The fourth gap of the optical superlattice −3 cos 2x − 3 cos 4x − 3 cos 6x − 2 cos 8x

An atom on the infinite line has H = −d²/dx² + V with V = −3 cos 2x − 3 cos 4x − 3 cos 6x − 2 cos 8x, of period π, in recoil units. Bound the gap between bands 4 and 5.

Bounds are rounded outwards (lower ones down, upper ones up). Percentages, and bounds on the gap for this V, come from the printed numbers.

V is even, so by Floquet theory gap n lies between the levels aₙ and bₙ that grow out of cos nx and sin nx. Here they are a₄ and b₄, of period π. Adding the amplitudes gives V ≥ v = −11.

a₄ is the third level among 1, cos 2x, cos 4x, …, where
V × 1 = −3 cos 2x − 3 cos 4x − 3 cos 6x − 2 cos 8x
V cos 2x = −1.5 − 1.5 cos 2x − 3 cos 4x − 2.5 cos 6x − 1.5 cos 8x − cos 10x
V cos 4x = −1.5 − 3 cos 2x − cos 4x − 1.5 cos 6x − 1.5 cos 8x − 1.5 cos 10x − cos 12x
V cos 6x = −1.5 − 2.5 cos 2x − 1.5 cos 4x − 1.5 cos 8x − 1.5 cos 10x − 1.5 cos 12x − cos 14x
Twice the mean of f(H − E)g, for f and g up to cos 6x, is the matrix

  [−2E, −3, −3, −3]
  [−3, 2.5 − E, −3, −2.5]
  [−3, −3, 15 − E, −1.5]
  [−3, −2.5, −1.5, 36 − E]

At E = 15.83 its pivots in Gaussian elimination (exact in sign) are −31.7, −13.0, 0.0196 and −8.21. As three are negative, min–max gives a₄ < 15.83. On the omitted waves H − E ≥ q² + v − E, where q ≥ 8 is the wave number. So the Schur complement is at least the matrix minus Σ uuᵀ/(q² + v − E), with u each wave's column of couplings. For the lower bound take E = 15.76:

omitted | u | denominator
cos 8x | (−2, −1.5, −1.5, −1.5) | 64 − 11 − 15.76 = 37.24
cos 10x | (0, −1, −1.5, −1.5) | 100 − 11 − 15.76 = 73.24
cos 12x | (0, 0, −1, −1.5) | 144 − 11 − 15.76 = 117.24
cos 14x | (0, 0, 0, −1) | 196 − 11 − 15.76 = 169.24

The entries that change are
(1, 1): −31.52 − 4/37.24 ≈ −31.6274114
(1, 2): −3 − 3/37.24 ≈ −3.0805585
(1, 3): −3 − 3/37.24 ≈ −3.0805585
(1, 4): −3 − 3/37.24 ≈ −3.0805585
(2, 2): −13.26 − 2.25/37.24 − 1/73.24 ≈ −13.3340726
(2, 3): −3 − 2.25/37.24 − 1.5/73.24 ≈ −3.0808995
(2, 4): −2.5 − 2.25/37.24 − 1.5/73.24 ≈ −2.5808995
(3, 3): −0.76 − 2.25/37.24 − 2.25/73.24 − 1/117.24 ≈ −0.8596693
(3, 4): −1.5 − 2.25/37.24 − 2.25/73.24 − 1.5/117.24 ≈ −1.6039341
(4, 4): 20.24 − 2.25/37.24 − 2.25/73.24 − 2.25/117.24 − 1/169.24 ≈ 20.1237600

The pivots become −31.6, −13.0, 0.0337 and 0.994. As only two are negative, a₄ ≥ 15.76.

b₄ is the second level among sin 2x, sin 4x, sin 6x, …, where
V sin 2x = 1.5 sin 2x − 0.5 sin 6x − 1.5 sin 8x − sin 10x
V sin 4x = sin 4x − 1.5 sin 6x − 1.5 sin 8x − 1.5 sin 10x − sin 12x
V sin 6x = −0.5 sin 2x − 1.5 sin 4x − 1.5 sin 8x − 1.5 sin 10x − 1.5 sin 12x − sin 14x
V sin 8x = −1.5 sin 2x − 1.5 sin 4x − 1.5 sin 6x − 1.5 sin 10x − 1.5 sin 12x − 1.5 sin 14x − sin 16x
Up to sin 8x the matrix is

  [5.5 − E, 0, −0.5, −1.5]
  [0, 17 − E, −1.5, −1.5]
  [−0.5, −1.5, 36 − E, −1.5]
  [−1.5, −1.5, −1.5, 64 − E]

At E = 16.83 its pivots are −11.3, 0.170, 5.96 and −1.99. As two are negative, b₄ < 16.83. For the lower bound take E = 16.77:

omitted | u | denominator
sin 10x | (−1, −1.5, −1.5, −1.5) | 100 − 11 − 16.77 = 72.23
sin 12x | (0, −1, −1.5, −1.5) | 144 − 11 − 16.77 = 116.23
sin 14x | (0, 0, −1, −1.5) | 196 − 11 − 16.77 = 168.23
sin 16x | (0, 0, 0, −1) | 256 − 11 − 16.77 = 228.23

The entries that change are
(1, 1): −11.27 − 1/72.23 ≈ −11.28384
(1, 2): 0 − 1.5/72.23 ≈ −0.02077
(1, 3): −0.5 − 1.5/72.23 ≈ −0.52077
(1, 4): −1.5 − 1.5/72.23 ≈ −1.52077
(2, 2): 0.23 − 2.25/72.23 − 1/116.23 ≈ 0.19025
(2, 3): −1.5 − 2.25/72.23 − 1.5/116.23 ≈ −1.54406
(2, 4): −1.5 − 2.25/72.23 − 1.5/116.23 ≈ −1.54406
(3, 3): 19.23 − 2.25/72.23 − 2.25/116.23 − 1/168.23 ≈ 19.17355
(3, 4): −1.5 − 2.25/72.23 − 2.25/116.23 − 1.5/168.23 ≈ −1.55943
(4, 4): 47.23 − 2.25/72.23 − 2.25/116.23 − 2.25/168.23 − 1/228.23 ≈ 47.16174

The pivots become −11.3, 0.190, 6.68 and 5.61. As only one is negative, b₄ ≥ 16.77.

So 0.94 ≤ b₄ − a₄ ≤ 1.07. With other numbers of waves in each sector:

waves | a₄ | b₄ | uncertainty/gap | time
3 | [15.74, 15.85] | [16.76, 16.89] | 24% | 3 ms
4 | [15.761, 15.823] | [16.777, 16.828] | 11% | 2 ms
5 | [15.766, 15.801] | [16.782, 16.795] | 4.7% | 2 ms
6 | [15.769, 15.780] | [16.78318, 16.78342] | 1.1% | 2 ms
7 | [15.769844, 15.769931] | [16.783198, 16.783233] | 0.012% | 2 ms
8 | [15.769847, 15.769867] | [16.7831998, 16.7832048] | 0.0025% | 2 ms
9 | [15.7698481, 15.7698515] | [16.78320003, 16.78320042] | 0.00037% | 2 ms

The gap therefore lies in [1.01334853, 1.01335232].

Perturbatively, a₄ − b₄ is about twice the amplitude for scattering from wave number −4 to 4. Keeping only forward steps:
−4 → −2 → 0 → 2 → 4: (−1.5)×(−1.5)×(−1.5)×(−1.5)/(12×16×12) ≈ 0.00220
−4 → −2 → 0 → 4: (−1.5)×(−1.5)×(−1.5)/(12×16) ≈ −0.0176
−4 → −2 → 2 → 4: (−1.5)×(−1.5)×(−1.5)/(12×12) ≈ −0.0234
−4 → −2 → 4: (−1.5)×(−1.5)/12 ≈ 0.188
−4 → 0 → 2 → 4: (−1.5)×(−1.5)×(−1.5)/(16×12) ≈ −0.0176
−4 → 0 → 4: (−1.5)×(−1.5)/16 ≈ 0.141
−4 → 2 → 4: (−1.5)×(−1.5)/12 ≈ 0.188
−4 → 4: −1
Twice their sum is about −1.08, which is 1.07 times the true value.

Changing one amplitude:

amplitude of cos 8x | a₄ − b₄
2 | [2.78, 2.79]
0 | [0.885, 0.886]
−1 | [−0.0641, −0.0640]
−2 | [−1.02, −1.01]
−4 | [−2.92, −2.91]
−6 | [−4.81, −4.80]

The change of sign proves that gap 4 closes for some amplitude between −1 and 0.